Delsarte–Yudin and Cohn–Woo three-point bounds for 19 particles on the sphere S³ with the Riesz repulsion 1/r²

N = 19 classical particles lie on the unit sphere in ℝ⁴, and r is the chord between two. The energy E sums 1/r² over all 171 pairs, and E₀ is its minimum.

Bounds are rounded outwards (lower ones down, upper ones up) after allowing for numerical error, which can move even a round value. The percentages that pairs and triples leave or close come from the printed bounds, and shares of the slack are rounded so that they add up.

With t = x·y = 1 − r²/2, a pair has f(t) = 1/(2 − 2t). The zonal polynomials of S³ are P₁ = t, P₂ = (4t² − 1)/3, P₃ = 2t³ − t, P₄ = (16t⁴ − 12t² + 1)/5, P₅ = (16t⁵ − 16t³ + 3t)/3, … By the addition theorem, each structure factor S_k = 1 + (2/19) Σ_pairs P_k(t) is a sum of squares. For h = Σ c_k P_k,
E = 180.5 c₀ − 9.5 h(1) + Σ_pairs (f − h) + 9.5 Σ_(k≥1) c_k S_k,
so E₀ ≥ 180.5 c₀ − 9.5 h(1) if h ≤ f and c₁, c₂, … ≥ 0.

Where should h touch f? The uniform moments are ⟨t^j⟩ = 0, 1/4, 0, 1/8, 0, … If S₁ to S_m vanished, a particle's 18 partners would have Σ t^j = 19⟨t^j⟩ − 1 = −1, 15/4, −1, 11/8, −1, … up to j = m. Rule m, the Gauss or Radau quadrature for these sums, puts w partners at each root t of a polynomial. As f's derivatives are nonnegative, its Hermite interpolant there is an h ≤ f. Each has c_k ≥ 0, and proves E₀ ≥ 9.5 Σ w f. The last column is the rule's own 1 + Σ w P_(m+1)(t), which no real configuration can make negative. All entries are calculated from the unrounded t and w.
m | polynomial | t (w) | f(t) | lower bound | S_(m+1)
1 | 18t + 1 | −1/18 (18) | 0.4737 | 80.9 | −4.9
2 | (t + 1)(68t − 11) | −1 (3.37), 0.162 (14.63) | 0.2500, 0.5965 | 90.91 | −4.6
3 | 56t² + 12t − 11 | −0.563 (7.98), 0.349 (10.02) | 0.3199, 0.7678 | 97.33 | −1.4
4 | (t + 1)(66t² + 2t − 11) | −1 (0.9), −0.424 (8.36), 0.393 (8.74) | 0.2500, 0.3512, 0.8242 | 98.479 | 0.38
At m = 5, 10t³ + 12t² − t − 2 has a root outside (−1, 1). Rule 4 has S₆ = 4.5, S₇ = −0.19, S₈ = 0.25, S₉ = 0.23, S₁₀ = 2.0. Imposing S_k ≥ 0 up to k = 18 gives 98.489.

For an explicit h of degree 4, round the nodes to −1, −0.4, −0.4, 0.4, 0.4 (doubled where h is tangent). Calculated unrounded and shown to 5 decimals, f's divided differences are
order 0: 0.25, 0.35714, 0.35714, 0.83333, 0.83333
order 1: 0.17857, 0.2551, 0.59524, 1.38889
order 2: 0.12755, 0.42517, 0.99206
order 3: 0.21259, 0.70862
order 4: 0.35431
h = 0.25 + 0.17857(t + 1) + 0.12755(t + 1)(t + 0.4) + 0.21259(t + 1)(t + 0.4)² + 0.35431(t + 1)(t + 0.4)²(t − 0.4)
= 0.49093 + 0.48186t + 0.59524t² + 0.70862t³ + 0.35431t⁴
= 0.68403 + 0.83617 P₁ + 0.64573 P₂ + 0.35431 P₃ + 0.11072 P₄.
Here f − h = (t + 1)(t + 0.4)²(t − 0.4)² f⁽⁵⁾(ξ)/120 ≥ 0, h(1) = 2.631 and E₀ ≥ 98.47.

Could real particles follow rule 4? Call its shells A, B, C. The polynomials ℓ_a = Σ ℓ_ak P_k that are 1 on shell a and 0 on the others are 0.1038 + 0.0377 P₁ + 0.934 P₂, 0.3045 − 1.2883 P₁ − 1.5927 P₂, 0.5917 + 1.2505 P₁ + 0.6588 P₂. Sums of their products would be uniform averages, so a pair in shell c, at t, would carry 19 Σ ℓ_ak ℓ_bk P_k(t)/n_k − ℓ_a(1)δ_bc − ℓ_b(1)δ_ac triangles with the other sides a and b, where n_k = 1, 4, 9 counts harmonics. The table uses the unrounded t and ℓ, and takes each triangle on one of its sides.
ab on c | Gram determinant | count
AA on A | −4 | −0.112
AB on A | −2.027 | 0.267
AC on A | −0.368 | −0.26
BB on A | −0.718 | −0.766
BC on A | −0.001 | 8.86
CC on A | −0.619 | 0.141
BB on B | 0.309 | 3.071
BC on B | 0.627 | 4.373
CC on B | 0.38 | 3.42
CC on C | 0.658 | 4.457
The count is negative for AA on A, AC on A and BB on A. The count is positive, although a negative determinant forbids the triangle, for AB on A, BC on A and CC on A.

For three distinct particles x, y, z let u = x·y, v = x·z, p = y·z − uv and q = (1 − u²)(1 − v²). The zonal polynomials of the azimuths about x become Q₀ = 1, Q₁ = p, Q₂ = (3p² − q)/2, Q₃ = (5p³ − 3pq)/2, Q₄ = (35p⁴ − 30p²q + 3q²)/8, Q₅ = (63p⁵ − 70p³q + 15pq²)/8, … Averaged over triples, M_k[i, j] = 17⟨u^i v^j Q_k⟩ + ⟨u^(i+j) (1 − u²)^k⟩ is positive semidefinite, by the same addition theorem, and the Gram determinant requires q ≥ p². A semidefinite program adds this up to total degree D, and interval arithmetic verifies its bound.
D | moments | nearest shells t (w) with w > 0.06, uncertified | lower bound | seconds
8 | 40 | −1 (0.7), −0.86 (0.3), −0.41 (8.2), 0.18 (0.1), 0.4 (8.6) | 98.527 | 0.2
10 | 66 | …, −0.8 (0.3), −0.47 (4.3), −0.35 (4), 0.39 (7.3), 0.43 (1.3) | 98.587 | 0.5
12 | 101 | …, −0.78 (0.3), −0.44 (4.9), −0.36 (3.3), 0.09 (0.2), 0.4 (8.4) | 98.617 | 2.6
14 | 146 | …, −0.59 (0.7), −0.4 (7.5), −0.13 (0.3), 0.27 (0.3), 0.4 (8.2) | 98.626 | 5.7
16 | 203 | …, −0.45 (6.1), −0.29 (1.7), 0.02 (0.8), 0.32 (0.6), 0.41 (7.6) | 98.711 | 21

The best of 1000 numerical descents has, numerically, 10 kinds of site, with t from −0.997 to 0.488. Its verified energy gives 98.711 ≤ E₀ ≤ 98.953. Random positions average 171.00, so the correlation energy (the amount that the upper bound saves) is 72.05. Pairs alone leave 0.64% of the correlation energy. Triples close 8.2% of that at D = 8, 21.1% at D = 10, 27.6% at D = 12, 29.5% at D = 14 and 47.8% at D = 16, leaving 0.34%.

At D = 14 the gain over pairs (uncertified) falls to 28% without M₁, 53% without M₂, 34% without M₃ and 90% without M₄. It stays above 95% without any one of q ≥ p², M₀ and M₅. These tests don't cover the other constraints. At D = 16, S₁ to S₈ are 0, 0.0014, 0, 0.060, 0.59, 3.8, 0.28, 0.45 in the relaxed optimum (where 0 means under 10⁻⁴) and 2.4×10⁻¹⁰, 0.0043, 0.012, 0.10, 0.65, 3.6, 0.28, 0.47 in the trial. On the trial, the certificate's slack comes from penalized triangles (42%), M₂ (26%), M₁ (11%), M₃ (9%) and smaller terms (12%). No pair's slack can exceed the gap, so interval bounds on it show that a ground state has every r ≥ 0.49.